Weighted clusters for the spin-1/2 Heisenberg model on a six-coordinated cubic net

Spins 1/2 sit on an infinite six-coordinated cubic net. Its 3D cell has four sites (A1 to A4), and A2(1,0,−1) is A2 shifted by (1,0,−1) cells. Each cell's twelve bonds are equivalent, with J = 1: A1–A2, A1–A2(1,0,−1), A1–A3, A1–A3(1,−1,0), A1–A4(0,−1,0), A1–A4(0,0,−1), A2–A3(0,−1,0), A2–A3(0,0,1), A2–A4, A2–A4(−1,−1,0), A3–A4, A3–A4(−1,0,−1).
H = Σ J Sᵢ·Sⱼ counts each bond once, with ħ = 1. Bound the ground-state energy per site, e.

Bounds are rounded outwards (lower ones down, upper ones up), and a tiny safety margin can shift even round values. Gaps and percentages come from the printed numbers.

Let c be the mean of ⟨S·S⟩ over the bonds. Then e = 3c. Adding angular momenta shows 6c ≥ −2 on a six-arm star (A1, A2, A3, A4(0,−1,0), A4(0,0,−1), A2(1,0,−1), A3(1,−1,0)). Multiplying by 0.5 gives e ≥ −1.0000.

Any state bounds e from above. These repeat a unit along the given cell vectors, perhaps with commuting or disjoint gates on top, so that interval arithmetic can evaluate them on the infinite lattice.
optimized unit | repeated by | e ≤
eight unentangled spins | (1,1,0) (1,0,1) (0,1,1) | −0.75 + 10⁻⁶
eight spins with 24 commuting gates exp(−iθSᶻSᶻ), one a bond, in local axes | (1,1,0) (1,0,1) (0,1,1) | −0.8848
one 16-site cluster | (1,0,1) (1,0,−1) (0,2,0) | −0.8240
one 16-site cluster joined by four 4-site gates | (1,0,1) (1,0,−1) (0,2,0) | −0.8624

For Anderson's cluster bound, spread one cell's total coupling, 12 for c, over the matching terms in a cluster, to make an operator W. Averaged over its symmetry copies, ⟨W⟩ = 4e in the ground state, so e ≥ λ/4 for its lowest eigenvalue λ. The weights can be tuned, and other terms added with weights that cancel over equivalent places, since neither changes that average. These are six of 46 clusters tried with tuned weights, each the best trade-off of bound and simplicity in its size range, except IV, picked as a weaker contrast:
I, A1 with four of its six neighbours: A1, A2, A2(1,0,−1), A3, A4(0,−1,0)
II, A1 with its six neighbours: A1, A2, A3, A4(0,−1,0), A4(0,0,−1), A2(1,0,−1), A3(1,−1,0)
III, A1 with its six neighbours and two further sites: A1, A2, A2(1,0,−1), A3, A4(0,−1,0), A4(0,0,−1), A3(1,−1,0), A3(1,0,0), A4(0,−1,−1)
IV, a hexagon with six of its 18 neighbours: A1, A2, A4, A1(0,0,1), A2(1,0,0), A4(0,−1,0), A3, A3(0,−1,0), A3(0,0,1), A3(1,−1,0), A3(1,0,1), A3(1,−1,1)
V, a hexagon with six of its 21 neighbours and one further site: A1, A2, A4, A2(1,1,0), A3(1,0,0), A2(1,0,−1), A1(1,0,0), A1(0,0,1), A4(1,0,0), A4(0,−1,0), A3(1,−1,0), A3(1,0,1), A2(1,0,0)
VI, a hexagon with nine of its 21 neighbours and one further site: A1, A2, A4, A2(1,1,0), A3(1,0,0), A2(1,0,−1), A1(1,0,0), A1(0,0,1), A4(1,0,0), A4(0,−1,0), A3(1,−1,0), A3(1,0,1), A2(1,0,0), A3, A1(0,1,0), A4(0,0,−1)

The table has certified lower bounds on e, with the number of free weights in brackets. The gap is from a row's best bound to the best trial state's energy, relative to that energy's magnitude, 0.8848.
cluster | sites | bonds | equal weights | tuned weights | added pair terms | added four-site terms | gap | seconds
I | 5 | 4 | −1.1251 | −1.1251 (2) | −1.1251 (3) | −1.1251 (4) | 27% | <0.1
II | 7 | 6 | −1.0001 | none free | none free | none free | 13% | <0.1
III | 9 | 10 | −1.1273 | −1.0001 (5) | −1.0001 (15) | −1.0001 (117) | 13% | 0.4
IV | 12 | 18 | −1.1147 | −1.0867 (1) | −1.0642 (3) | −1.0635 (13) | 20% | 0.8
V | 13 | 18 | −1.0495 | −0.9977 (2) | −0.9682 (10) | not run | 9.4% | 2
VI | 16 | 24 | −0.9800 | none free | −0.9466 (2) | not run | 7.0% | 17
On VI, tuned weights close none of the gap from −0.9800 and added pair terms 35%. The 9 sites of III beat the 12 of IV by 0.0634.

Number the sites of VI from 1 to 16. Each row's terms share its weight evenly.
for | terms | weight
c | 1–2, 1–6, 1–10, 1–11, 1–14, 1–16, 2–3, 3–4, 3–8, 3–12, 3–14, 3–15, 4–5, 5–6, 5–7, 5–9, 5–15, 5–16, 7–13, 8–13, 9–13, 10–13, 11–13, 12–13 | 12
For total Sᶻ = 2, 3, 4, 5, 6, W's lowest levels are −3.9198, −3.9198, −3.9198, −2.5154, −0.8508, and no other sector goes below the least of them. Interval Cholesky factorization proves W ≥ −3.9199, so e ≥ −0.9800.

That optimum still tells apart operators that the lattice makes equivalent. Added terms equalize the set below.
added terms | mean beforehand | weight
S·S on 1–3, 1–5, 1–13, 3–5, 3–13, 5–13 | 0.190 | −3.2
S·S on 2–8, 2–10, 4–9, 4–12, 6–7, 6–11, 7–11, 8–10, 9–12, 14–15, 14–16, 15–16 | 0.234 | 0.24
S·S on 2–14, 4–15, 6–16, 7–9, 8–12, 10–11 | 0.250 | 2.96
The earlier weight stays 12. With this rounding, W ≥ −3.7862, so e ≥ −0.9466, a gain of 0.0334.

So −0.9466 ≤ e ≤ −0.8848, which is 0.1348 to 0.1966 below the unentangled state's −0.75. Quantum Monte Carlo on 864 sites at temperature 1/40 gives an uncertified −0.8987 ± 0.0001, 78% of the way from the lower bound to the upper.